Replacing the long-range repulsion in a C₁₂H₁₂ non-Kekulé diradical with one square by a short-range lower bound

The molecule is C₁₂H₁₂, with the SMILES [CH2]C1=CC([CH2])=C1C=CC(=C)C=C. Its 12 carbons, numbered in that order, have one π orbital each, and the 12 bonds are 1–2–3–4–5, 6–7–8–9–10, 11–12, 2–6, 4–6 and 9–11. The Hamiltonian is H = −t Σ hᵢⱼ + U Σ nᵢ↑nᵢ↓ + Σ Vᵢⱼ(nᵢ − 1)(nⱼ − 1), where hᵢⱼ = Σσ (c†ᵢσ cⱼσ + h.c.) hops along a bond. Here t = 2.4 eV and U = 11.13 eV. The geometry is idealized as flat, with bonds of 1.4 Å, regular rings, radial bonds from the rings and 120° angles in the chains; 2–6–7–8, 6–7–8–9, 7–8–9–11 and 8–9–11–12 are trans. The last sum has each pair of atoms once. At r Å apart, Vᵢⱼ is the Mataga–Nishimoto form U/(1 + Ur/14.4) rounded to 0.01 eV, which at the shortest distances gives 5.35 eV at 1.40 Å, 4.40 eV at 1.98 Å and 3.87 eV at 2.425 Å.

E₀ is the lowest energy of this finite Pariser–Parr–Pople model with 12 π electrons. How much of the repulsion can a short-range model keep, while staying below it as an operator?

Bounds are rounded outwards (lower ones down, upper ones up), and the uniform repulsion W is rounded down. Errors come from the printed numbers.

Up to one-body terms the repulsion is ½Σᵢⱼ Vᵢⱼnᵢnⱼ, with Vᵢᵢ = U. Some of its rows are:
atom 1: 11.13, 5.35, 3.71, 3.08, 2.37, 3.71, 3.08, 2.38, 2.04, 2.05, 1.72, 1.52
atom 2: 5.35, 11.13, 5.35, 4.40, 3.08, 5.35, 3.71, 2.83, 2.29, 2.19, 1.92, 1.65
atom 3: 3.71, 5.35, 11.13, 5.35, 3.71, 4.40, 3.08, 2.59, 2.09, 1.93, 1.82, 1.56
atom 4: 3.08, 4.40, 5.35, 11.13, 5.35, 5.35, 3.71, 3.28, 2.49, 2.19, 2.16, 1.79
atom 5: 2.37, 3.08, 3.71, 5.35, 11.13, 3.71, 3.08, 3.13, 2.43, 2.05, 2.22, 1.83
atom 6: 3.71, 5.35, 4.40, 5.35, 3.71, 11.13, 5.35, 3.87, 2.88, 2.62, 2.34, 1.95

Put xᵢ = nᵢ − 1, so that Σxᵢ = 0; all eigenvalues below are on such neutral vectors. If V − W is positive semidefinite on them, dropping ½x·(V − W)x can only lower the energy. This is Onsager's argument, and it leaves the repulsion W and a one-body potential. The simpler model's ground state, tried in the full H, also gives an upper bound. A uniform on-site W can be as large as V's least eigenvalue, 4.520 eV, whose charge pattern is (0.14, −0.45, 0.30, −0.46, 0.13, 0.56, −0.32, 0.16, −0.12, 0.06, 0.04, −0.03). With W = 4.51 eV, the dropped term's mean in H's numerical ground state is spread over V's eigenvectors as follows.

eigenvalue v | ⟨x²⟩ along it | ½(v − 4.51)⟨x²⟩
4.520 | 0.4978 | 0.002
4.731 | 0.5094 | 0.056
5.257 | 0.4414 | 0.165
5.266 | 0.4523 | 0.171
5.914 | 0.3697 | 0.260
6.742 | 0.3251 | 0.363
7.166 | 0.2420 | 0.321
7.805 | 0.1431 | 0.236
10.192 | 0.1006 | 0.286
10.388 | 0.1000 | 0.294
18.560 | 0.0326 | 0.229

A small semidefinite program then chooses, for each of three ranges, a W that is positive semidefinite on neutral vectors and makes that mean nearly least, and V − W ⪰ 0 is checked exactly after rounding. The longest-ranged W is not shown. The table has each entry where some W isn't 0.

atom or pair | V | W on-site | W up to one bond
1 | 11.13 | 7.20 | 7.40
2 | 11.13 | 3.48 | 6.05
3 | 11.13 | 5.99 | 5.92
4 | 11.13 | 3.83 | 6.27
5 | 11.13 | 6.66 | 7.55
6 | 11.13 | 4.81 | 6.14
7 | 11.13 | 4.21 | 5.97
8 | 11.13 | 5.51 | 5.73
9 | 11.13 | 3.20 | 6.19
10 | 11.13 | 6.57 | 7.05
11 | 11.13 | 5.23 | 6.36
12 | 11.13 | 5.40 | 7.15
1–2 | 5.35 | 0 | 1.35
2–3 | 5.35 | 0 | 0.66
2–6 | 5.35 | 0 | 0.70
3–4 | 5.35 | 0 | 0.73
4–5 | 5.35 | 0 | 1.52
4–6 | 5.35 | 0 | 0.75
6–7 | 5.35 | 0 | 0.85
7–8 | 5.35 | 0 | 0.57
8–9 | 5.35 | 0 | 0.78
9–10 | 5.35 | 0 | 0.97
9–11 | 5.35 | 0 | 0.88
11–12 | 5.35 | 0 | 1.23

Each interacting model's energy is certified by Barta's inequality in Lieb's cone of spin-reflection-positive states, in about 5.0 s. The best determinant found, with Sᶻ = 1, gives −18.417 eV, which is 2.090 eV above the last row's upper bound. Errors are measured from that bound, as shares of this correlation energy.

W | largest eigenvalue of V − W | dropped term's mean in H's state | Σ⟨nᵢ↑nᵢ↓⟩ in the simpler model | E₀ ≥ | E₀ ≤ | lower bound's error
none (Hartree) | 18.56 | 9.630 | degenerate | −33.915 | – | 642%
uniform on-site | 14.05 | 2.383 | 1.92 | −23.231 | −20.090 | 130%
on-site | 13.65 | 1.665 | 1.80 | −22.384 | −20.246 | 90%
up to one bond | 10.31 | 0.752 | 1.70 | −21.312 | −20.445 | 39%
up to two bonds | 7.48 | 0.330 | 1.65 | −20.851 | −20.491 | 16%
all of V | 0.00 | 0.000 | 1.61 | −20.508 | −20.507 | –

Cutting V off in the fluctuations x, while keeping the one-body potential, isn't safe. Taking U alone or U and the bonds' Vᵢⱼ as W leaves least eigenvalues of −6.61 and −7.67 eV in V − W, and gives energies of about −14.152 and −20.529 eV, the first of which is above E₀.